A trapped particle with a non-parabolic dispersion

(a) A particle in three dimensions has the energy K + 4r², with ħ = 1 and K = 4√(1 + p²) − 8/√(1 + p²), where p is the size of its momentum. Enclose its lowest level, written 4E₀.
(b) As in (a), with K = 4√(1 + p²) − 40/√(1 + p²).
(c) As in (a), with K = 4√(1 + p²) − 64/√(1 + p²).

Bounds are rounded outwards (lower ones down, upper ones up). Gaps and percentages come from the rounded numbers as printed.

(a) In momentum space the trap acts as the kinetic energy and K as the potential. Renaming p as r and dividing by 4 gives H = −∇² + V. Here V = √(1 + r²) − 2/√(1 + r²). The ground state has no node, so work among radial states. Here ∇²ψ = ψ″ + 2ψ′/r, with weight r². Put y = 1/√(1 + r²) ∈ (0, 1], so that y′ = −ry³, r² = 1/y² − 1 and V = 1/y − 2y.

For real W(r), integrating ‖ψ′ + Wψ‖² by parts gives H = A†A + U, with A = d/dr + W and U = V + div W − W², where div W = W′ + 2W/r. As A†A ≥ 0, E₀ ≥ inf U, and a number lies under U if the difference can be written with no negative term.

With W = ary, U = 1/y − a² + (2a − 2)y + a²y² + ay³, and inf U is largest near a = 1.10. For W = ry,
  div W = 2y + y³ and W² = 1 − y²
  U = 1/y − 1 + y² + y³
  y(U − 6/5) = 1 − 11y/5 + y³ + y⁴ = (y − 3/5)²(41/25 + 11y/5 + y²) + (16/25)(y − 4/5)² ≥ 0
so E₀ ≥ 6/5 = 1.2.

Upper bound. The mean energy of any trial state is at least E₀. Take ψ = φ = y³, so that ψ′/φ = −3ry². Averaging over the normalized φ², ⟨yⁿ⁺²⟩/⟨yⁿ⟩ = (n + 3)/(n + 6) and ⟨y⟩ = 32/(15π) (a ratio of beta functions), so ⟨1/y⟩ = 16/(3π), ⟨y⟩ = 32/(15π), ⟨y²⟩ = 1/2 and ⟨y⁴⟩ = 5/16. Then
  kinetic = ⟨9y² − 9y⁴⟩ = 9/2 − 45/16 = 27/16
  potential = ⟨1/y − 2y⟩ = 16/(3π) − 64/(15π) = 16/(15π)
and E₀ ≤ 27/16 + 16/(15π) < 2.03.

So 1.20 ≤ E₀ ≤ 2.03, a gap of 33% of the zero-point energy (2.50). Numerically (uncertified) E₀ ≈ 1.500. On the same scale the lower bound misses it by 12%, and the upper by 21%.

(b) Here V = √(1 + r²) − 10/√(1 + r²). Put y = 1/√(1 + r²) ∈ (0, 1], so that y′ = −ry³, r² = 1/y² − 1 and V = 1/y − 10y.

With W = ary, U = 1/y − a² + (2a − 10)y + a²y² + ay³, and inf U is largest near a = 1.89. For W = 2ry,
  div W = 4y + 2y³ and W² = 4 − 4y²
  U = 1/y − 4 − 6y + 4y² + 2y³
  y(U + 83/20) = 1 + 3y/20 − 6y² + 4y³ + 2y⁴ = y(y − 2/3)²(20/3 + 2y) + 2(y − 7/10)² + (1/50 − 7y/540) ≥ 0
so E₀ ≥ −83/20 = −4.15.

With W = r(ay + by²), U = 1/y − a² + (−2ab + 2a − 10)y + (a² − b² + b)y² + (2ab + a)y³ + (b² + 2b)y⁴, and inf U is largest near a = 2.52 and b = −0.822. For W = r(5y/2 − 4y²/5),
  div W = 5y − 4y²/5 + 5y³/2 − 8y⁴/5 and W² = 25/4 − 4y − 561y²/100 + 4y³ − 16y⁴/25
  U = 1/y − 25/4 − y + 481y²/100 − 3y³/2 − 24y⁴/25
  y(U + 47/12) = 1 − 7y/3 − y² + 481y³/100 − 3y⁴/2 − 24y⁵/25 = (y − 2/3)²[(1 − y)(221/100 + 187y/50 + 24y²/25) + 11/500] + (49/1125)(y − 3/7)² ≥ 0
so E₀ ≥ −47/12 > −3.92.

Upper bound. Take ψ = φ = y^(7/2), so that ψ′/φ = −7ry²/2. Averaging over the normalized φ², ⟨yⁿ⁺²⟩/⟨yⁿ⟩ = (n + 4)/(n + 7) and ⟨y⟩ = 15π/64 (a ratio of beta functions), so ⟨1/y⟩ = 15π/32, ⟨y⟩ = 15π/64, ⟨y²⟩ = 4/7 and ⟨y⁴⟩ = 8/21. Then
  kinetic = ⟨49y²/4 − 49y⁴/4⟩ = 7 − 14/3 = 7/3
  potential = ⟨1/y − 10y⟩ = 15π/32 − 75π/32 = −15π/8
and E₀ ≤ 7/3 − 15π/8 < −3.55.

So −3.92 ≤ E₀ ≤ −3.55, a gap of 7.2% of the zero-point energy (5.13). Numerically (uncertified) E₀ ≈ −3.867. On the same scale the lower bounds −4.15 and −3.92 miss it by 5.5% and 1.0%, and the upper by 6.2%.

(c) Here V = √(1 + r²) − 16/√(1 + r²). Put y = 1/√(1 + r²) ∈ (0, 1], so that y′ = −ry³, r² = 1/y² − 1 and V = 1/y − 16y.

With W = ary, U = 1/y − a² + (2a − 16)y + a²y² + ay³, and inf U is largest near a = 2.39. For W = 12ry/5,
  div W = 24y/5 + 12y³/5 and W² = 144/25 − 144y²/25
  U = 1/y − 144/25 − 56y/5 + 144y²/25 + 12y³/5
  y(U + 43/5) = 1 + 71y/25 − 56y²/5 + 144y³/25 + 12y⁴/5 = (y − 3/4)²(127/124 + 234y/25 + 12y²/5) + (361/775)(y − 145/152)² ≥ 0
so E₀ ≥ −43/5 = −8.6.

Upper bound. Take ψ = φ = y⁴, so that ψ′/φ = −4ry². Averaging over the normalized φ², ⟨yⁿ⁺²⟩/⟨yⁿ⟩ = (n + 5)/(n + 8) and ⟨y⟩ = 256/(105π) (a ratio of beta functions), so ⟨1/y⟩ = 64/(15π), ⟨y⟩ = 256/(105π), ⟨y²⟩ = 5/8 and ⟨y⁴⟩ = 7/16. Then
  kinetic = ⟨16y² − 16y⁴⟩ = 10 − 7 = 3
  potential = ⟨1/y − 16y⟩ = 64/(15π) − 4096/(105π) = −1216/(35π)
and E₀ ≤ 3 − 1216/(35π) < −8.05.

So −8.60 ≤ E₀ ≤ −8.05, a gap of 8.2% of the zero-point energy (6.67). Numerically (uncertified) E₀ ≈ −8.329. On the same scale the lower bound misses it by 4.1%, and the upper by 4.2%.